Exactly solvable pieces for the spin-1 Heisenberg model on the Shastry–Sutherland lattice, J = (1, 1/4)

Spins 1 sit on the infinite Shastry–Sutherland lattice (a square lattice with orthogonal diagonal dimers, equivalent to the tiling 3².4.3.4). Its 2D cell has four sites (A1 to A4), and A2(−1,0) is A2 shifted by (−1,0) cells. Each cell's ten bonds form two symmetry classes:
class 1, J₁ = 1: A1–A2, A1–A2(−1,0), A1–A3, A1–A3(0,1), A2–A4, A2–A4(0,1), A3–A4, A3–A4(−1,0) (making a connected net)
class 2, J₂ = 1/4: A1–A4(−1,1), A2–A3 (making dimers)
H = Σ J Sᵢ·Sⱼ counts each bond once, with ħ = 1. Bound the ground-state energy per site, e.

Decimal bounds are rounded outwards (lower ones down, upper ones up). Gaps and percentages come from the printed numbers.

Let cₖ be the mean of ⟨S·S⟩ over class k. The classes have 2 and 1/2 bonds per site, so e = 2c₁ + (1/8)c₂. An operator inequality on a small piece, averaged over its symmetry copies, constrains c₁ and c₂ in any state. Minimizing e under such constraints gives a lower bound. A piece's sites are numbered as listed, and a sum of spins shares its letter with its quantum number.

Single bonds allow −2 ≤ c₁, c₂ ≤ 1, so e ≥ −17/4, with the optimum c = (−2, −2).

Stars.
(a) On the four-arm star {A1, A2, A3, A2(−1,0), A3(0,1)}, K = S₂+S₃+S₄+S₅ and T = S₁+K give S₁·K = (1/2)T(T+1) − (1/2)K(K+1) − 1, with minimum −5 at (K, T) = (4, 3) (next −4 at (3, 2), then −3 at (2, 1)). Its four bonds of class 1 give 4c₁ ≥ −5, which the last optimum's −8 violates.
(b) On the five-arm star {A1, A2, A3, A2(−1,0), A3(0,1), A4(−1,1)}, K = S₂+…+S₆ and T = S₁+K give S₁·K = (1/2)T(T+1) − (1/2)K(K+1) − 1, with minimum −6 at (K, T) = (5, 4) (next −5 at (4, 3), then −4 at (3, 2)). Its bonds 1–2, 1–3, 1–4, 1–5 (class 1) and 1–6 (class 2) give 4c₁ + c₂ ≥ −6, which the last optimum's −10 violates.
By (a) and (b), e = (3/8)(4c₁) + (1/8)(4c₁ + c₂) ≥ −15/8 − 3/4 = −21/8, now at c = (−5/4, −1).

Simplices.
(c) On the triangle {A1, A2, A3}, T = S₁+S₂+S₃ gives S₁·S₂ + S₁·S₃ + S₂·S₃ = (1/2)T(T+1) − 3, with minimum −3 at T = 0 (next −2 at 1, then 0 at 2). Its bonds 1–2, 1–3 (class 1) and 2–3 (class 2) give 2c₁ + c₂ ≥ −3, which the last optimum's −7/2 violates.
By (a) and (c), e = (7/16)(4c₁) + (1/8)(2c₁ + c₂) ≥ −35/16 − 3/8 = −41/16, now at c = (−5/4, −1/2).

Complete multipartite pieces.
(d) On the square {A1, A4, A2, A3} (opposite corners first), K = S₁+S₂, L = S₃+S₄ and T = K+L give K·L = (1/2)T(T+1) − (1/2)L(L+1) − (1/2)K(K+1), with minimum −6 at (K, L, T) = (2, 2, 0) (next −5 at (2, 2, 1)). Its four bonds of class 1 give 4c₁ ≥ −6, which the last optimum's −5 satisfies.
They gain nothing, as c = (−5/4, −1/2) still satisfies the one inequality kept for these pieces.

Pieces with weighted inner bonds.
(e) On the 5-site piece {A1, A2(−1,0), A3(0,1), A2, A3}, K = S₄+S₅, L = S₂+S₃+K and T = S₁+L give 2S₁·L + S₄·S₅ = T(T+1) − L(L+1) + (1/2)K(K+1) − 4, with minimum −9 at (K, L, T) = (1, 3, 2) and (2, 4, 3) (next −8 at (0, 2, 1)). Its bonds 1–2, 1–3, 1–4, 1–5 (class 1) and 4–5 (class 2), counted with their weights, give 8c₁ + c₂ ≥ −9, which the last optimum's −21/2 violates.
By (a) and (e), e = (1/4)(4c₁) + (1/8)(8c₁ + c₂) ≥ −5/4 − 9/8 = −19/8, now at c = (−5/4, 1).

Trial states give upper bounds.
Put A2 and A3 down and A1 and A4 up in every cell. Then 8 of 8 and 0 of 2 bonds are antiparallel, so c = (−1, 1) and e ≤ −15/8 = −1.875.
On each antiparallel bond, with i up and j down, now apply exp(−2iθ SˣᵢSʸⱼ), and write s = sin θ, u = cos θ. These gates commute, and a partner of spin S shortens a site's mean spin by u^(2S). Summing 2S over a site's partners gives m = 8. With g = uᵐ⁻¹, a gated bond's ⟨S·S⟩ is multiplied by gᵢgⱼ + s(gᵢ + gⱼ), and any other's by u^(2S) for each partner that its ends don't share:
  c₁ = −u¹⁴ − 2su⁷
  c₂ = u⁸
At s = 0.14, c ≈ (−1.13187, 0.92387) and e ≤ −2.1482.

Each row keeps the pieces above it, except in the last column. Gaps run from the exact fractions above to the −2.1482 of the gated state, relative to its magnitude.
pieces added | inequalities kept for these pieces (the strongest for each left side) | e ≥ | gap | e ≥ from these and single bonds
single bonds | 4 | −4.2500 | 98% | −4.2500
stars | 5 | −2.6250 | 22% | −2.6250
simplices | 1 | −2.5625 | 19% | −3.8750
complete multipartite pieces | 1 | −2.5625 | 19% | −3.2500
pieces with weighted inner bonds | 44 | −2.3750 | 11% | −2.3750
The last column also rests on:
  for simplices, e = (7/4)c₁ + (1/8)(2c₁ + c₂) ≥ −7/2 − 3/8 = −31/8
  for complete multipartite pieces, e = (1/8)c₂ + (1/2)(4c₁) ≥ −1/4 − 3 = −13/4
  for pieces with weighted inner bonds, e = (1/8)(−c₂) + (1/4)(8c₁ + c₂) ≥ −1/8 − 9/4 = −19/8
Of the inequalities kept in all rows together, 46 aren't printed above, as no bound in the table needs them.

So −2.3750 ≤ e ≤ −2.1482. The gated state leaves slack 0.4725 in (a) and 0.8689 in (e). Multiplied by 1/4 and 1/8, that is 52% and 48% of the gap of 0.2268. With e ≤ −2.1482, the inequalities above force −1.250 ≤ c₁ ≤ −1.023; c₂ ≥ −0.815. Separable pairs have c₁ ≥ −1, so there are entangled bonds in class 1.

Varying J₂ alone also uses:
  7c₁ + 4c₂ ≥ −9, from weights 2 (1–2, 1–3, 1–4, 1–5, 4–5) and 1 (2–3) on the bow tie {A1, A2(−1,0), A4(−1,1), A2, A3}
  10c₁ + 3c₂ ≥ −10, from weights 2 (1–2, 1–3, 1–4, 1–5, 1–6) and 1 (2–3, 4–5, 4–6) on the 6-site piece {A1, A2, A3, A4(−1,1), A2(−1,0), A3(0,1)}
  10c₁ + 4c₂ ≥ −11, from weights 2 (1–2, 1–3, 1–4, 1–5, 1–6, 2–3) and 1 (4–5, 4–6) on the 6-site piece {A1, A2, A3, A4(−1,1), A2(−1,0), A3(0,1)}
The bound is then a broken line:
J₂ | optimal c | e ≥
0 to 1/2 | (−5/4, 1) | −5/2 + (1/2)J₂
1/2 to 6/5 | (−17/14, 5/7) | −17/7 + (5/14)J₂
6/5 to 8/5 | (−7/10, −1) | −7/5 − (1/2)J₂
8/5 to 2 | (−2/3, −13/12) | −4/3 − (13/24)J₂